Casimir bounds for Cr₆V₆ as a ring of 6 with a dangling site on each vertex

Sites 1…6 are Cr³⁺ (s = 3/2); sites 7…12 are V⁴⁺ (s = 1/2). H = Σ J Sᵢ·Sⱼ over 12 bonds (model values, cm⁻¹):
J = 12 on 1–2, 1–6, 2–3, 3–4, 4–5, 5–6
J = 10 on 1–7, 2–8, 3–9, 4–10, 5–11, 6–12
Bound E₀, the lowest of its 262,144 energies, by splitting H into solvable pieces.

Bounds are rounded outwards (lower ones down, upper ones up). Gaps, the slack and its shares come from the printed numbers.

If H is a sum of pieces, E₀ is at least the sum of their lowest eigenvalues. S(A) sums the spins on the sites A, so S(A)² = Σ s(s+1) + 2Σ Sᵢ·Sⱼ. Two such spins of sizes a and b, coupled to c (written a ⊗ b → c), have S(A)·S(B) = [c(c+1) − a(a+1) − b(b+1)]/2. Images are under the 12 symmetries generated by (2 6)(3 5)(8 12)(9 11) and (1 2 3 4 5 6)(7 8 9 10 11 12).

Minimizing each bond, E₀ ≥ −6×12×(3/2)×(3/2 + 1) − 6×10×(1/2)×(3/2 + 1) = −345. That would need S₁·S(2,6,7) = −2×3.75 − 1.25 = −8.75, below its minimum −6.75.

A star is a site with some of its neighbours. A linear program shares the couplings among stars:
  6 S₁·S(2,6,7) ≥ −6×(3/2)×(7/2 + 1) = −40.5; likewise S₂·S(1,3,8), S₃·S(2,4,9), S₄·S(3,5,10), S₅·S(4,6,11) and S₆·S(1,5,12)
  4 S₁·S₇ ≥ −4×(1/2)×(3/2 + 1) = −5; likewise S₂·S₈, S₃·S₉, S₄·S₁₀, S₅·S₁₁ and S₆·S₁₂
Pairs in several pieces get their full J: 2×6 = 12 on 1–2; 6 + 4 = 10 on 1–7 (and pairs equivalent by symmetry). So E₀ ≥ −6×40.5 − 6×5 = −273.

Any state's mean energy bounds E₀ from above. A collinear state with 2, 4, 6, 7, 9, 11 down satisfies every bond and gives −6×27 − 6×7.5 = −207. In a coupled state Sᵢ acts as gᵢS(A) (projection theorem), with g = 1 at first. Joining A to B adds the energy K times the product S(A)·S(B), where K = Σ J gᵢgⱼ over the bonds between them:
  Align S(1,5,12) to 7/2: g = 1/7 for s = 1/2 and 3/7 for s = 3/2.
  Align S(2,4,9) to 7/2: g = 1/7 for s = 1/2 and 3/7 for s = 3/2.
  Align S(7,11) to 1: g = 1/2.
  Align S(8,10) to 1: g = 1/2.
  S(2,4,9) with S₃, 7/2 ⊗ 3/2 → 2: product (6 − 15.75 − 3.75)/2 = −6.75, K = 2×12×(3/7) + 10×(1/7) = 82/7, energy −1107/14; g scales by (15.75 − 6.75)/6 = 3/2 and −1/2.
  S(1,5,12) with S₆, 7/2 ⊗ 3/2 → 2: product (6 − 15.75 − 3.75)/2 = −6.75, K = 2×12×(3/7) + 10×(1/7) = 82/7, energy −1107/14; g scales by (15.75 − 6.75)/6 = 3/2 and −1/2.
  S(2,3,4,9) with S(7,11), 2 ⊗ 1 → 3: product (12 − 6 − 2)/2 = 2, K = 0, energy 0; g scales by (6 + 2)/12 = 2/3 and 1/3.
  S(1,5,6,12) with S(8,10), 2 ⊗ 1 → 3: product (12 − 6 − 2)/2 = 2, K = 0, energy 0; g scales by (6 + 2)/12 = 2/3 and 1/3.
  S(1,5,6,8,10,12) with S(2,3,4,7,9,11), 3 ⊗ 3 → 0: product (0 − 12 − 12)/2 = −12, K = 2×12×(3/7)×(3/7) + 4×10×(1/6)×(3/7) = 356/49, energy −4272/49.
So E₀ ≤ −2×1107/14 − 4272/49 = −12021/49, with S = 0.

method | certified E₀ | relative gap to −257.97
12 bonds | ≥ −345.00 | 34%
+ 24 stars | ≥ −273.00 | 5.8%
+ mixtures of S(A)², S(B)², S(A)·S(B) on pairs, ≤ 6 connected sites, stars or bicliques (<0.1 s) | ≥ −273.00 | 5.8%
SDP, ⟨O†O⟩ ≥ 0 for O linear in the spins (10 moments, <0.1 s) | ≥ −370.63 | 44%
SDP, O quadratic (194 moments, 0.2 s) | ≥ −259.25 | 0.50%
collinear | ≤ −207.00 | 20%
coupled | ≤ −245.32 | 4.9%
matrix-product state (80 multiplets kept, S = 0, 0.6 s) | ≤ −257.97 | 0

Uncertified ⟨Sᵢ·Sⱼ⟩, averaged over images, in the matrix-product state (coupled state in brackets): −2.70 (−2.66) on 1–2, −1.06 (−0.89) on 1–7. The last split's slack, −257.97 + 273 = 15.03, divides among its pieces by how far their means in that state (from unrounded correlations) exceed their minima:
piece | mean | minimum | share with images
6 S₁·S(2,6,7) | −38.75 | −40.5 | 70%
4 S₁·S₇ | −4.24 | −5 | 30%